Lowest level of a quantum-well structure with 350 meV barriers

In this cross-section the outer rectangles reach to infinity. The inner columns are 3, 5 and 4 nm wide, and the inner rows, from the top, 8, 8 and 8 nm high.

  1    2    3    4    5
  6    7   [8]  [9] [10]
 11  [12] [13] [14]  15
 16  [17] [18]  19   20
 21  [22]  23   24   25

Brackets mark the well material, with V = 0 and effective mass m = 0.067. Elsewhere V = 350 meV and m = 0.1. Bound the lowest level E of −∇·c∇ + V in the plane, where c = (38.1/m) meV·nm², and its binding energy below the continuum of the quantum wells. Where is the coarse lower bound's slack?

Bounds, including those on the binding energy, are rounded outwards (lower ones down, upper ones up). Gaps and binding energies come from the printed bounds.

In meV and nm, c = 568.7 in the well and 381.0 outside. Motion along any one column or row costs at least that line's one-dimensional lowest level ε.

line | well widths | ε ≥
column 1, 6, 11, 16, 21 | no well | 350
column 2, 7, 12, 17, 22 | unbounded | 0
column 3, 8, 13, 18, 23 | 24 nm | 7.6
column 4, 9, 14, 19, 24 | 16 nm | 15.3
column 5, 10, 15, 20, 25 | 8 nm | 45.3
row 1, 2, 3, 4, 5 | no well | 350
row 6, 7, 8, 9, 10 | unbounded | 0
row 11, 12, 13, 14, 15 | 12 nm | 24.5
row 16, 17, 18, 19, 20 | 8 nm | 45.3
row 21, 22, 23, 24, 25 | 3 nm | 147.6

The outermost lines put the continuum's edge between 45.391 and 45.392. With ε as the potential along the other axis, and the smaller c throughout, the adiabatic bound is E ≥ 23.0 by columns and 19.9 by rows. Hard walls around an 8 nm strip give E ≤ 568.7×π²/64 ≤ 87.8, too high to show binding.

Hersch's method gives each shared border its own number p, and adds p∫ψ² over that border to the energy on one side and −p∫ψ² on the other, which changes nothing in total. Each rectangle then separates into intervals with these Robin coefficients at their ends (c∂ψ/∂n + pψ = 0), and E is at least the lowest rectangle's level. The table gives each interval's two coefficients and its ground state, with rounded constants and coordinates measured within the rectangle, and adds up the exact levels, each rounded down.

rectangle | x ends: ground state | y ends: ground state | level ≥
1 | (open, −345): exp(0.906x) | (−25, open): exp(−0.0656y) | 350 − 312.5 − 1.7 = 35.8
2 | (345, −325): sinh(0.853x + 1.8) | (−120, open): exp(−0.315y) | 350 − 277.1 − 37.8 = 35.1
3 | (325, −25): sin(0.205x + 0.24) | (−355, open): exp(−0.932y) | 350 + 16.0 − 330.8 = 35.2
4 | (25, 25): cos(0.177x − 0.35) | (−350, open): exp(−0.919y) | 350 + 11.9 − 321.6 = 40.3
5 | (−25, open): exp(−0.0656x) | (−345, open): exp(−0.906y) | 350 − 1.7 − 312.5 = 35.8
6 | (open, −250): exp(0.656x) | (−235, 25): cosh(0.617(8−y) + 0.11) | 350 − 164.1 − 145.0 = 40.9
7 | (250, −310): cosh(0.815x + 1.1) | (−150, 120): cosh(0.394(8−y) + 1.1) | 350 − 253.1 − 59.2 = 37.7
8 | (310, −15): sin(0.215x + 0.38) | (−30, 355): sin(0.121(8−y) + 0.19) | 26.2 + 8.3 = 34.5
9 | (15, 55): cos(0.169x − 0.15) | (20, 350): sin(0.184(8−y) + 0.29) | 16.2 + 19.1 = 35.3
10 | (−55, open): exp(−0.0967x) | (225, 345): sin(0.267(8−y) + 0.41) | −5.4 + 40.4 = 35.0
11 | (open, −355): exp(0.932x) | (40, 235): sin(0.212(8−y) + 0.33) | 350 − 330.8 + 17.1 = 36.3
12 | (355, −100): sin(0.165x + 0.26) | (65, 150): cos(0.188y − 0.55) | 15.5 + 19.9 = 35.4
13 | (100, 35): cos(0.202x − 0.72) | (85, 30): cos(0.144y − 0.80) | 23.2 + 11.8 = 35.0
14 | (−35, 260): sin(0.213(4−x) + 0.44) | (225, −20): sin(0.124y + 0.30) | 25.8 + 8.7 = 34.5
15 | (−260, open): exp(−0.682x) | (40, −225): cosh(0.591y + 0.18) | 350 − 177.5 − 133.0 = 39.5
16 | (open, −345): exp(0.906x) | (110, −40): sinh(0.0705y + 0.25) | 350 − 312.5 − 1.9 = 35.6
17 | (345, −60): sin(0.260x + 0.41) | (210, −65): sinh(0.0789y + 0.22) | 38.4 − 3.6 = 34.8
18 | (60, 260): sin(0.278(5−x) + 0.55) | (325, −85): sinh(0.126y + 0.22) | 43.8 − 9.1 = 34.7
19 | (−260, 345): sinh(0.682(4−x) + 0.98) | (75, −225): cosh(0.591y + 0.35) | 350 − 177.0 − 132.9 = 40.1
20 | (−345, open): exp(−0.906x) | (340, −40): sin(0.0390y + 0.044) | 350 − 312.5 + 0.5 = 38.0
21 | (open, −325): exp(0.853x) | (open, −110): exp(0.289y) | 350 − 277.3 − 31.8 = 40.9
22 | (325, 115): cos(0.445x − 0.91) | (open, −210): exp(0.369y) | 112.6 − 77.6 = 35.0
23 | (−115, 335): sinh(0.284(5−x) + 0.34) | (open, −325): exp(0.853y) | 350 − 30.9 − 277.3 = 41.8
24 | (−335, 60): cosh(0.880(4−x) + 0.18) | (open, −75): exp(0.197y) | 350 − 295.3 − 14.8 = 39.9
25 | (−60, open): exp(−0.157x) | (open, −340): exp(0.892y) | 350 − 9.5 − 303.5 = 37.0

Hence E ≥ 34.5, set by rectangles 8 and 14. Subdividing tightens this. Each row below uses the optimal p on its grid for the lower bound, and Rayleigh–Ritz with piecewise biquadratic functions for the upper one. Those end in exponential tails.

parts per inner side | per open side | numbers p | lower | upper | gap/binding | time
1 | 1 | 40 | 35.09 | 40.40 | 66% | 6 ms
2 | 2 | 180 | 36.58 | 37.67 | 14% | 20 ms
4 | 4 | 760 | 37.10 | 37.39 | 3.6% | 60 ms
8 | 8 | 3120 | 37.281 | 37.352 | 0.88% | 0.4 s
16 | 17 | 13284 | 37.331 | 37.349 | 0.22% | 2.6 s

It binds by 8.042 to 8.061 meV (the table divides by the first), where the adiabatic bound allows 22.4 and the certificate 10.9.

With undivided rectangles, the best p makes all 25 levels equal, and their Lagrange multipliers act as probabilities. On the best trial state the 25 inequalities have a total slack of 37.349 − 35.09 ≈ 2.3. The shares, uncertified, are:

rectangle | multiplier | trial probability | slack
13 | 26.2% | 27.2% | 14.9%
9 | 16.2% | 16.8% | 9.8%
8 | 13.1% | 15.1% | 6.0%
14 | 13.4% | 13.3% | 10.9%
10 | 16.5% | 13.1% | 10.2%
12 | 5.3% | 5.4% | 3.8%
18 | 5.0% | 4.7% | 3.2%
17 | 2.0% | 1.8% | 0.2%
15 | 0.8% | 0.9% | 28.0%
7 | 0.4% | 0.5% | 5.8%
19 | 0.2% | 0.3% | 6.2%
the other 14 together | 0.9% | 0.9% | 1.0%